Lowest level of a polyomino of 16 squares with repulsive walls

· · A · · · ·
B C D E F G H
I J K L M · N
· O P · · · ·

In the union of these 16 unit squares, a particle has the energy ∫|∇ψ|² + ∮αψ², so that ∂ψ/∂n + αψ = 0 on the boundary. Here α = 3 on every wall. Bound the lowest eigenvalue λ, in the continuum. Also bound s = ∫ψ² over the walls with α = 3, for the normalized ground state.

Bounds are rounded outwards (lower ones down, upper ones up). Gaps and the bounds on s come from the printed numbers.

A constant ψ gives λ ≤ (3×24)/16 = 9/2. Along a straight run of squares, the energy per unit probability is at least the lowest level of an interval with the same length and end coefficients.

direction | runs | length | α at the ends | level ≥
along x | A, N | 1 | 3, 3 | 3.906
along x | BCDEFGH | 7 | 3, 3 | 0.168
along x | IJKLM | 5 | 3, 3 | 0.308
along x | OP | 2 | 3, 3 | 1.421
along y | ADKP | 4 | 3, 3 | 0.455
along y | BI, EL, FM, HN | 2 | 3, 3 | 1.421
along y | CJO | 3 | 3, 3 | 0.741
along y | G | 1 | 3, 3 | 3.906

No square's two runs are cheaper than D's, so slicing gives λ ≥ 0.623.

From above, try a piecewise bilinear ψ with these corner values:

 ·  ·  0  0  ·  ·  ·  ·
 1  4  6  5  3  1  0  0
 3 12 16 14  8  2  0  0
 1  6 14  7  3  1  0  0
 ·  1  4  1  ·  ·  ·  ·

Summed over A to P, ∫|∇ψ|² = (184 + 402 + 544 + 556 + 406 + 166 + 16 + 0 + 406 + 328 + 268 + 370 + 166 + 0 + 544 + 550)/6 = 2453/3 and ∫ψ² = (364 + 1092 + 3520 + 4060 + 2224 + 520 + 28 + 0 + 1288 + 5344 + 5980 + 2488 + 520 + 0 + 1672 + 1792)/36 = 7723/9. The integral of ψ² is 535/3 where α = 3. So λ ≤ 12174/7723 ≤ 1.577.

Hersch's method gives each shared edge its own number p, and adds p∫ψ² over that edge to the energy on one side and −p∫ψ² on the other, which changes nothing in total. Each square then separates into intervals with these Robin coefficients at their ends (α at walls), and λ is at least the lowest square's level. The table gives each interval's two coefficients and its ground state, with rounded constants and coordinates measured within the square, and adds up the exact levels, each rounded down.

square | x ends: ground state | y ends: ground state | level ≥
A | (3, 3): sin(1.98x + 0.58) | (−1.63, 3): sinh(1.59(1−y) + 0.59) | 3.906 − 2.525 = 1.381
B | (3, −0.63): sin(0.516x + 0.17) | (−0.2, 3): sin(1.05(1−y) + 0.34) | 0.266 + 1.094 = 1.360
C | (0.63, −0.21): cos(0.502x − 0.90) | (−0.19, 3): sin(1.05(1−y) + 0.34) | 0.251 + 1.112 = 1.363
D | (0.21, 0.37): cos(0.740x − 0.28) | (−0.15, 1.63): sin(0.901(1−y) + 0.50) | 0.547 + 0.811 = 1.358
E | (−0.37, 0.7): sin(0.253(1−x) + 0.35) | (−0.08, 3): sin(1.14(1−y) + 0.36) | 0.063 + 1.295 = 1.358
F | (−0.7, 1.58): sinh(0.419(1−x) + 0.27) | (0.08, 3): sin(1.24(1−y) + 0.39) | −0.176 + 1.543 = 1.367
G | (−1.58, 1.41): cosh(1.59(1−x) + 1.4) | (3, 3): sin(1.98y + 0.58) | −2.522 + 3.906 = 1.384
H | (−1.41, 3): sinh(1.34(1−x) + 0.48) | (1.63, 3): sin(1.78(1−y) + 0.53) | −1.789 + 3.160 = 1.371
I | (3, −0.9): sinh(0.597x + 0.20) | (3, 0.2): sin(1.31y + 0.41) | −0.357 + 1.717 = 1.360
J | (0.9, −0.09): cos(0.754x − 0.87) | (0.72, 0.19): cos(0.890y − 0.68) | 0.569 + 0.792 = 1.361
K | (0.09, 0.53): cos(0.741x − 0.12) | (0.82, 0.15): cos(0.902y − 0.74) | 0.549 + 0.814 = 1.363
L | (−0.53, 0.72): sinh(0.425(1−x) + 0.68) | (3, 0.08): sin(1.24y + 0.39) | −0.181 + 1.543 = 1.362
M | (−0.72, 3): sin(0.261(1−x) + 0.087) | (3, −0.08): sin(1.14y + 0.36) | 0.068 + 1.295 = 1.363
N | (3, 3): sin(1.98x + 0.58) | (3, −1.63): sinh(1.59y + 0.59) | 3.906 − 2.525 = 1.381
O | (3, −0.07): sin(1.15x + 0.36) | (3, −0.72): sin(0.261y + 0.087) | 1.311 + 0.068 = 1.379
P | (0.07, 3): sin(1.24(1−x) + 0.39) | (3, −0.82): sinh(0.404y + 0.14) | 1.528 − 0.163 = 1.365

Hence λ ≥ 1.358, set by D and E. Subdividing tightens this. Each row below uses the optimal p on its grid for the lower bound, and Rayleigh–Ritz with piecewise biquadratic functions for the upper one. Graded parts grow as 1:3:5:… from both ends.

parts per side | numbers p | functions | lower | upper | gap/upper | time
1 | 20 | 89 | 1.363 | 1.392 | 2.1% | 9 ms
2 equal | 104 | 305 | 1.376 | 1.388 | 0.86% | 20 ms
4 graded | 464 | 1121 | 1.3836 | 1.3868 | 0.23% | 50 ms
8 graded | 1952 | 4289 | 1.38584 | 1.38669 | 0.061% | 0.2 s
16 graded | 8000 | 16769 | 1.38646 | 1.38668 | 0.016% | 0.9 s

If α = 3 is changed to β, the old ground state shows that the new level is at most 1.38668 + (β − 3)s.

β | lower | upper | hence
1.5 | 1.0457 | 1.0460 | s ≤ 0.228
2.7 | 1.3376 | 1.3380 | s ≤ 0.164
3.3 | 1.4289 | 1.4294 | s ≥ 0.140
4.5 | 1.5571 | 1.5579 | s ≥ 0.113

The best biquadratic trial state has s = 0.152, with 18.3% along the top of BC, 16.7% along the bottom of LM, 14.8% along the top of EFGH, 9.1% along the right of P and 41.1% along the other twelve.